An electron in a hard sphere with a field gradient

In atomic units and without spin, H = ½p² + 9(2z² − x² − y²) in the continuum ball r < 1, with ψ = 0 at its wall. Enclose E, the lowest level with L_z = 2 and odd parity in z. Levels are counted within that sector.

Bounds are rounded outwards (lower ones and floors down, upper ones up). Gaps come from the printed numbers.

Split off U = 9(2z² − x² − y²), which is at least −9 in the ball. The rest separates, and local energies bound its first levels:
level | orbital | at least | with U = −9
1 | 4f | 24.41 | 15.41
2 | 6h | 43.76 | 34.76
3 | 5f | 54.25 | 45.25

Try f = r³(1 − r)Y(3, 2), where Y(ℓ, m) are normalized spherical harmonics with Condon–Shortley signs.
  (2z² − x² − y²)Y(3, 2) = r²[(2√11/11)Y(5, 2)], and ⟨r²⟩ = 15/26.
With ⟨½p²⟩ = 55/2, E ≤ 27.5, and the variance is 385.9. Temple's bound E ≥ ⟨H⟩ − variance/(ρ − ⟨H⟩) needs a floor ρ under level 2 but above ⟨H⟩, and 34.76 is one.

To raise it, replace U by sU − 9(1 − s), so that every level rises with s. A floor ρ for one level then stays valid at larger s. There, each negative root of (H − ρ)v = μ(H − ρ)²v in a basis gives a floor ρ + 1/μ for one of the levels below (Lehmann). With 56 polynomials, and each s chosen beforehand from their Ritz values:
s | floor used | new floors, from level 1 | seconds, given the matrices
1 | 45.25 for level 3 | 24.04, 44.97 | 0.002
With ρ = 44.97 as the floor for level 2, the single function f gives E ≥ 27.500 − 385.9/17.47 ≥ 5. Four orthogonal functions, each normalized, do better:
function | row of H | row of H² | coefficient
r³(1 − r)Y(3, 2) | 27.5000, 11.4492, 3.2682, 0 | 1142.110, 2066.408, 292.026, 136.193 | 100
r³(1 − r)(r − 3/4)Y(3, 2) | 11.4492, 67.1667, 1.7008, 2.5762 | 2066.408, 8589.529, 327.362, 608.959 | −25
r⁵(1 − r)Y(5, 2) | 3.2682, 1.7008, 54.3529, 25.1662 | 292.026, 327.362, 4718.381, 8373.080 | −8
r⁵(1 − r)(r − 13/16)Y(5, 2) | 0, 2.5762, 25.1662, 116.8961 | 136.193, 608.959, 8373.080, 29267.198 | 2
That mixture has ⟨H⟩ ≈ 258067.6191/10693 ≈ 24.1343, ⟨H²⟩ ≈ 6265906.741/10693 ≈ 585.982 and variance 3.52, so 23.96 ≤ E ≤ 24.14.

Lehmann's lower bound is Temple's for the best mixture. Here it and Ritz's upper bound use polynomials in r, x, y and z that vanish at the wall, and Δ ≈ 20.9 is the distance to level 2.
degree | functions | Lehmann from 34.76 | Lehmann from 44.97 | Ritz | gap/Δ | seconds, given the matrices
4 | 1 | −26 | 5 | 28 | 1.1 | 0.003
5 | 2 | 23.46 | 23.95 | 24.44 | 0.023 | 0.003
6 | 4 | 23.55 | 23.97 | 24.19 | 0.011 | 0.003
7 | 6 | 24.009 | 24.0441 | 24.0516 | 3.6e-4 | 0.003
8 | 9 | 24.029 | 24.0447 | 24.0476 | 1.4e-4 | 0.003
10 | 16 | 24.04541 | 24.045530 | 24.045558 | 1.3e-6 | 0.003
12 | 25 | 24.04554708 | 24.04554731 | 24.04554755 | 1.1e-8 | 0.003

The best function has ⟨2z² − x² − y²⟩ ≈ −0.0791 (f has 0), and its largest weights are 0.9825 on Y(3, 2), 0.0173 on Y(5, 2), 1.1e-4 on Y(7, 2) and 3.0e-7 on Y(9, 2) (uncertified).

Scaling the applied field:
factor | steps in s | level 2's floor before | after | lower | upper
0.1 | 0 | 42.86 | 42.86 | 24.4116 | 24.4117
0.3 | 1 | 41.06 | 44.19 | 24.3804 | 24.3805
0.7 | 1 | 37.46 | 44.68 | 24.2300 | 24.2301
1 | 1 | 34.76 | 44.97 | 24.0455 | 24.0456
1.3 | 1 | 32.06 | 45.19 | 23.8041 | 23.8042